Stretching zero-point energy of HCdF

Consider the 2 bonds of HCdF, leaving out all other motion: 1 is Cd–F (1.946 Å, a = 1.73 Å⁻¹); 2 is Cd–H (1.633 Å, a = 1.4 Å⁻¹). With Δrᵢ a bond's extension and aᵢ its Morse parameter, let xᵢ = aᵢΔrᵢ ∈ ℝ, pᵢ = −i∂/∂xᵢ and yᵢ = 1 − exp(−xᵢ). Wilson's kinetic matrix and B3LYP/def2-TZVPP force constants, rounded and without couplings under 0.4%, give symmetric matrices g and f. In cm⁻¹, H = p·gp + y·fy, with

p·gp = 3.1p₁² + 33.1p₂² − 0.72p₁p₂,
y·fy = 26500y₁² + 27900y₂² − 1700y₁y₂.

Bound its lowest eigenvalue E. All claims are about this model, not about experiment.

Bounds, including any figure marked "at least" or "at most", are rounded outwards (lower ones down, upper ones up); within lower bounds, ε and d·η/2 are rounded up, and the bonds' energies down, while the full N is shrunk slightly. The percentages below come from the printed numbers.

Uncoupled, each bond would be a Morse oscillator with energy √(gᵢᵢfᵢᵢ) − gᵢᵢ/4, in all 285.8432 + 952.7089 = 1238.5521. Since |2gᵢⱼpᵢpⱼ| ≤ ε(gᵢᵢpᵢ² + gⱼⱼpⱼ²) for ε = |gᵢⱼ|/√(gᵢᵢgⱼⱼ), and likewise for f, paying for the cross terms leaves the shares (0.964, 0.964) of the gᵢᵢ and (0.968, 0.968) of the fᵢᵢ. So E ≥ 276.12 + 920.33 = 1196.45, and with one quantum in bond 1 the next level is at least 1744.22.

Completing a square with any vector field F(x) gives p·gp ≥ div F − F·g⁻¹F. Take F = N(y − η) for a matrix N with diagonal d, so that div F = Σdᵢ(1 − yᵢ), and put η = f⁻¹d/2. What remains is a quadratic form, and

E ≥ tr N − d·η/2 whenever f − Nᵀg⁻¹N ⪰ 0.

For N = diag(269.1, 943.4) that matrix has the pivots 3110, 2.41, and E ≥ 1212.5 − 8.82. The choice N = √(gf) makes the matrix vanish. Its trace is half the sum of the harmonic frequencies 572.3, 1922.9, which before their rounding is at least 1247.600060. It has d = (286.62, 960.98) and η = (0.00597, 0.0174), whose unrounded values give d·η/2 ≤ 9.217319. A rounded version that passes the test exactly is N = [286.61, −10.16; −30.2, 960.98], which gives 1238.3727.

From above, take the product of exp(−bᵢ(1 − mᵢ)xᵢ + bᵢyᵢ), with b = (92.46, 29.03) and means ⟨y⟩ = m = (0.00597, 0.0174). Its energy is 614.54415 (kinetic) + 614.62571 (variances) + 9.21490 (m·fm). Ritz's method multiplies it by polynomials in y. Each distance below is to the best opposite bound, 1238.382747 or 1238.382748, relative to the anharmonic correction 9.217319.

method | bound | distance | time
N diagonal | ≥ 1203.68 | 376% | 30 ms
N full (4 entries) | ≥ 1238.382741 | 7.6×10⁻⁵% | 5 ms
degree 0 (1 function) | ≤ 1238.3848 | 0.022% | 10 ms
degree 2 (6 functions) | ≤ 1238.382772 | 0.00027% | 20 ms
degree 4 (15 functions) | ≤ 1238.382748 | 1.1×10⁻⁵% | 20 ms
degree 6 (28 functions) | ≤ 1238.382748 | 1.1×10⁻⁵% | 20 ms

Temple's inequality, with the variance 1.359×10⁻⁶ at degree 6 and the next level's bound 1744.22, gives E ≥ 1238.382747. That beats the full N. So 1238.382747 ≤ E ≤ 1238.382748 for HCdF, and the uncoupled value is too high by at least 0.16.

Relative to the diagonal, bonds 1 and 2 are coupled by −0.036 in g and −0.031 in f, and their y's have correlation −0.002 in the Ritz state. Ignoring it costs at most 35 from below (N diagonal) and at most 0.0021 from above (a product).

For other masses, recalculate the full N, and the Ritz value at degree 6 with b and m adapted to the new g. A deuteron on bond 2 makes g₂₂ = 16.72 and 964.50974 ≤ E ≤ 964.50984.

Gaps and ratios use the printed bounds unless stated. Intermediate decimals and uncertified values are each rounded from full precision. The final lower bound is from Temple's inequality. The rounded N that is printed proves less.